Bounds on the spin states of a linear bridge between two t₂g³ ions

The cluster has eight orbitals and 10 electrons, with model parameters in eV:
- ions A and B: orbitals xz, yz and xy at ε = −5.8, with yz raised by 0.3; U = 4, J = 0.8
- ligand L: orbitals x and y at ε = 0; no interaction
Each atom has Σ εᵢnᵢ + U Σ nᵢ↑nᵢ↓, plus Kanamori's (U − 5J/2)nᵢnⱼ − 2J Sᵢ·Sⱼ + J(c†ᵢ↑c†ᵢ↓cⱼ↓cⱼ↑ + h.c.) for each pair of its orbitals. The hopping −t Σσ (c†ᵢσ cⱼσ + h.c.) has t = 0.4 for A(xz)–L(x), A(yz)–L(y), B(xz)–L(x) and B(yz)–L(y).

E(S) is this finite model's lowest energy with total spin S, measured from −24.6 eV, the rounded minimum without hopping. Which spin is lowest, and how much of the Hilbert space does a proof need?

Bounds are rounded outwards (lower ones down, upper ones up, after a tiny safety margin that can shift even round values). Unless stated otherwise, differences and percentages come from the printed numbers, and those marked ≤ are rounded up.

Write n(s) for an atom with n electrons and spin s. The atomic multiplets used below are
- A and B: 2(1) at −10 and −9.7; 3(3/2) at −12.3; 3(1/2) at −9.954 and −9.9; 4(1) at −9.3 and −9; 5(1/2) at −4.4
- L: 0 for any filling

Sort the states of spin S into classes by the multiplet on each atom, merging classes that differ by a symmetry of the bond pattern. If a state's parts have lengths xₖ, then ⟨H⟩ ≥ Σ fₖxₖ² − 2Σ τₖₗxₖxₗ, where fₖ is class k's atomic energy and τₖₗ, for l < k, is the norm of the hopping between two classes. So this comparison matrix's lowest eigenvalue bounds E(S) from below. H also conserves the parity of the electron count in each of {A(xz), L(x), B(xz)}, {A(yz), L(y), B(yz)}, A(xy) and B(xy), so each parity sector can have its own matrix, and E(S) is at least the least of their bounds. Numerically a lowest state lies in (even, even, odd, odd) for S = 0 and 3. There the matrix has 47 classes for S = 0 and five classes for S = 3, of which the table lists the main ones.

class | A L B | f | τ to earlier rows, S = 0 | τ to earlier rows, S = 3 | x² at the bound, S = 0 | true weight
1 | 3(3/2) 4(0) 3(3/2) | 0 | – | – | 0.937 | 0.937
2 | 4(1) 3(1/2) 3(3/2) | 3 | 0.566 to 1 | 0.566 to 1 | 0.033 | 0.033
3 | 4(1) 3(1/2) 3(3/2) | 3.3 | 0.566 to 1 | 0.566 to 1 | 0.028 | 0.028
4 | 4(1) 3(1/2) 3(1/2) | 5.346 | – | no such state | 0.00001 | <10⁻⁵
5 | 4(1) 3(1/2) 3(1/2) | 5.4 | – | no such state | 0.00002 | <10⁻⁵
6 | 4(1) 4(0) 2(1) | −9.3 − 9.7 + 24.6 = 5.6 | 0.462 to 2, 0.228 to 4, 0.327 to 5 | no such state | 0.0002 | 0.0002
7 | 4(1) 4(0) 2(1) | −9 − 10 + 24.6 = 5.6 | 0.462 to 3 | no such state | 0.0002 | 0.0002
8 | 4(1) 3(1/2) 3(1/2) | 5.646 | 0.329 to 7 | no such state | 0.00001 | <10⁻⁵
9 | 4(1) 3(1/2) 3(1/2) | 5.7 | 0.327 to 7 | no such state | 0.00001 | <10⁻⁵
10 | 4(1) 2(0) 4(1) | 6 | 0.653 to 2, 0.465 to 4, 0.462 to 5 | no such state | 0.0004 | 0.0004
11 | 4(1) 2(0) 4(1) | 6.3 | 0.327 to 2, 0.327 to 3, 0.161 to 4, 0.231 to 5, 0.232 to 8, 0.231 to 9 | no such state | 0.0003 | 0.0003
12 | 4(1) 2(1) 4(1) | 6.3 | 0.231 to 2, 0.231 to 3, 0.228 to 4, 0.327 to 5, 0.329 to 8, 0.327 to 9 | 0.400 to 2, 0.400 to 3 | 0.0002 | 0.0002
13 | 4(1) 2(0) 4(1) | 6.6 | 0.653 to 3, 0.322 to 8, 0.462 to 9 | no such state | 0.0003 | 0.0003
14 | 5(1/2) 2(1) 3(3/2) | 7.9 | 0.400 to 2, 0.400 to 3 | 0.400 to 2, 0.400 to 3 | 0.0003 | 0.0003
the rest | … | … | … | … | 0.00004 | 0.00002

With their entries unrounded, the whole matrices' lowest eigenvalues are at least −0.20346 and −0.19685. Next, keep all states below a cut in f. Alone they give an upper bound. Keeping their coupling to the rest, whose own block is replaced by floors from its comparison matrix, gives a lower bound. For S = 0 the cuts keep 1, 1, 116, 588 and 1076 of 1176 states. The last row is a verified diagonalization, and the others took 25 s in all.

method | E(0) | E(1) | E(2) | E(3)
classes by charge alone | ≥ −0.3288 | ≥ −0.3288 | ≥ −0.2716 | ≥ −0.2056
classes by multiplet | ≥ −0.2107 | ≥ −0.2485 | ≥ −0.2470 | ≥ −0.2004
classes by multiplet and parity | ≥ −0.2035 | ≥ −0.2169 | ≥ −0.2166 | ≥ −0.1969
cut at 1 eV | [−0.204, 0.001] | [−0.217, 0.001] | [−0.217, 0.001] | [−0.197, 0.001]
cut at 3 eV | [−0.204, 0.001] | [−0.217, 0.001] | [−0.217, 0.001] | [−0.197, 0.001]
cut at 6 eV | [−0.2033, −0.1939] | [−0.2045, −0.1935] | [−0.2015, −0.1929] | [−0.1969, −0.1918]
cut at 10 eV | [−0.2033, −0.2030] | [−0.2022, −0.2019] | [−0.2001, −0.1999] | [−0.1969, −0.1968]
cut at 16 eV | [−0.2033, −0.2032] | [−0.2022, −0.2021] | [−0.2001, −0.2000] | [−0.1969, −0.1968]
all states | [−0.20321, −0.20320] | [−0.20215, −0.20214] | [−0.20003, −0.20002] | [−0.19685, −0.19684]

For S = 0 the multiplet bound in the sector shown misses the last row's upper end by 0.00026 eV, or 0.13% of |E(0)|, which measures the gain from hopping. Making the true state's couplings between classes all negative accounts for 19% of the unrounded slack; that part is interference around loops of classes. The ground state is a singlet, and the triplet is 1.05 to 1.07 meV higher. Given its upper bound, the rows down to the cut at 10 eV already exclude the other spins shown. Comparing the bounds by multiplet and parity with each other would wrongly favour S = 1. Successive intervals from S = 0 are in the ratio 1 : 2.00 : 3.00, where a Heisenberg coupling gives 1 : 2 : 3 and pure double exchange gives equal ones.

With every hopping scaled, the bound by multiplet and parity and a numerical eigenvector give these brackets.

factor | E(0) | E(1) | E(2) | E(3) | width/|E(0)|
0.25 | [−0.01273, −0.01272] | [−0.01278, −0.01272] | [−0.01278, −0.01271] | [−0.01270, −0.01269] | ≤0.08%
0.5 | [−0.05089, −0.05088] | [−0.05170, −0.05081] | [−0.0517, −0.0506] | [−0.05047, −0.05046] | ≤0.02%
1.5 | [−0.4587, −0.4558] | [−0.531, −0.450] | [−0.525, −0.441] | [−0.42646, −0.42645] | 0.64%
2 | [−0.822, −0.806] | [−1.067, −0.793] | [−1.015, −0.765] | [−0.72373, −0.72372] | 2.0%